Lower bounds from spin-reflection positivity for a C₁₁H₁₁ radical with one hexagon in the Pariser–Parr–Pople model

The molecule is C₁₁H₁₁, with the SMILES [CH2]C(=C)c1ccccc1C=C. Its 11 carbons, numbered in that order, have one π orbital each, and the 11 bonds are 1–2–3, 4–5–…–11, 2–4 and 4–9. The Hamiltonian is H = −t Σ hᵢⱼ + U Σ nᵢ↑nᵢ↓ + Σ Vᵢⱼ(nᵢ − 1)(nⱼ − 1), where hᵢⱼ = Σσ (c†ᵢσ cⱼσ + h.c.) hops along a bond. Here t = 2.4 eV and U = 11.13 eV. The geometry is idealized as flat, with bonds of 1.4 Å, regular rings, radial bonds from the rings and 120° angles in the chains; 1–2–4–5 and 4–9–10–11 are trans. The last sum has each pair of atoms once. At r Å apart, Vᵢⱼ is the Mataga–Nishimoto form U/(1 + Ur/14.4) rounded to 0.01 eV, which at the shortest distances gives 5.35 eV at 1.40 Å, 3.87 eV at 2.425 Å and 3.52 eV at 2.80 Å.

E(M) is the lowest energy of this finite lattice model with 11 π electrons and Sᶻ = M, that is, with total spin at least M. We certify these energies and the spin gap.

Bounds are rounded outwards (lower ones down, upper ones up), unless marked ≈. Differences and percentages come from the printed numbers, and errors marked < are rounded up.

Atoms 1, 3, 4, 6, 8 and 10 form one sublattice, against five in the other, and we start from half the difference, M = 1/2. Exchange particles and holes for the down spins, with a sign on one sublattice. A state becomes a 462×462 matrix W, indexed by the occupations a of six up electrons and b of six down holes. H acts as L(W) = TW + WT + D∘W, where T is the spinless hopping, ∘ multiplies entries, and D(a, b) = ½Σᵢⱼ Vᵢⱼ(aᵢ − bᵢ)(aⱼ − bⱼ) with Vᵢᵢ = 11.13 eV. Moving one electron from atom 1 to 2 costs D = 11.13 − 5.35 = 5.78 eV. The matrix V has no eigenvalue below 4.47 eV, so the cross term −a·Vb is minus a Gram matrix.

Replacing a Hermitian W by |W| can't raise that term and changes no other, so some lowest state has W₀ ⪰ 0 (Lieb). If W ≻ 0 and L(W) ⪰ eW, then E(1/2) tr(W₀W) = tr(W₀L(W)) ≥ e tr(W₀W). This matrix form of Barta's bound needs only 462×462 factorizations for 213,444 amplitudes. The Hückel levels are ±5.492, ±3.883, ±3.394, ±2.098, ±1.483 and 0 eV. W = 1 has L(W) = 2T, so the lowest six give e ≈ 2×(−16.350) = −32.700 eV. The best determinant found gives −17.68430 eV and a converged Lanczos vector −19.95703 eV. Errors below are measured from the latter, as shares of the correlation energy between the two, 2.27273 eV.

The matrix exp(−βT) is a projected spin-density-wave state, and multiplying its entries by exp(−gD), a Jastrow factor, keeps it positive (β and g are in 1/eV). With tr W² = 1 and δ = 10⁻⁷ added to the diagonal, the largest e and the Rayleigh quotient bracket E(1/2) (a dash is below −100):

β | g = 0 | g = 0.02 | g = 0.05 | g = 0.07 | g = 0.1
0.15 | [−23.8, −14.3] | [−24.4, −13.4] | [−25.3, −12.0] | [−25.8, −11.1] | [−26.6, −9.7]
0.3 | [−71, −17.9] | [−27.6, −17.8] | [−21.9, −17.2] | [−22.5, −16.6] | [−23.5, −15.3]
0.4 | [–, −18.1] | [−59, −18.5] | [−21.4, −18.5] | [−21.4, −18.2] | [−22.4, −17.2]
0.7 | [–, −17.5] | [–, −18.4] | [−39, −19.34] | [−26.0, −19.52] | [−24.3, −19.24]
1.5 | [–, −16.8] | [–, −18.0] | [−73, −19.17] | [−56, −19.56] | [−44, −19.60]
3 | [–, −16.7] | [–, −17.9] | [–, −19.10] | [–, −19.51] | [–, −19.58]

The best lower bound here, at β = 0.4 and g = 0.05, errs by 63%, and the best upper bound, at β = 1.5 and g = 0.1, by 16%. The latter state's own lower bound is worse than that of W = 1. Lanczos vectors grown from W = 1 needn't be positive, so δ is tuned for their lower bounds.

steps | least eigenvalue of W | δ | E(1/2) ≥ | error | E(1/2) ≤ | error
4 | −0.04 | 0.1 | −25.09 | 226% | −16.202 | 165%
8 | −0.01 | 0.1 | −22.73 | 122% | −19.343 | 27%
12 | −0.01 | 0.1 | −26.24 | 276% | −19.870 | 3.8%
16 | −0.002 | 0.03 | −26.50 | 288% | −19.9508 | 0.27%
24 | −7×10⁻⁵ | 3×10⁻⁴ | −21.01 | 46% | −19.95698 | 0.0022%
32 | −3×10⁻⁶ | 10⁻⁴ | −20.20 | 11% | −19.95703 | <0.0005%

After 94 Lanczos steps, W's eigenvalues begin 0.866, 0.252, 0.203, 0.195 and 0.133. With δ = 10⁻⁹ it proves −19.95704 ≤ E(1/2) ≤ −19.95703 eV, in 3.0 s. Other sectors go the same way.

M | size of W | free electrons | E(M) ≥ | E(M) ≤ | E(M) − E(M − 1)
1/2 | 462 | −32.700 | −19.9571 | −19.9570 | –
3/2 | 330 | −29.734 | −18.0579 | −18.0578 | [1.8991, 1.8993]
5/2 | 165 | −25.538 | −15.3430 | −15.3429 | [2.7148, 2.7150]
7/2 | 55 | −18.750 | −11.1848 | −11.1847 | [4.1581, 4.1583]
9/2 | 11 | −10.984 | −6.4467 | −6.4466 | [4.7380, 4.7382]
11/2 | 1 | 0.000 | 0.0000 | 0.0000 | [6.4466, 6.4467]

So the ground state is a doublet, and the lowest state of higher spin is 1.8991 to 1.8993 eV above it, against 2.966 eV for free electrons.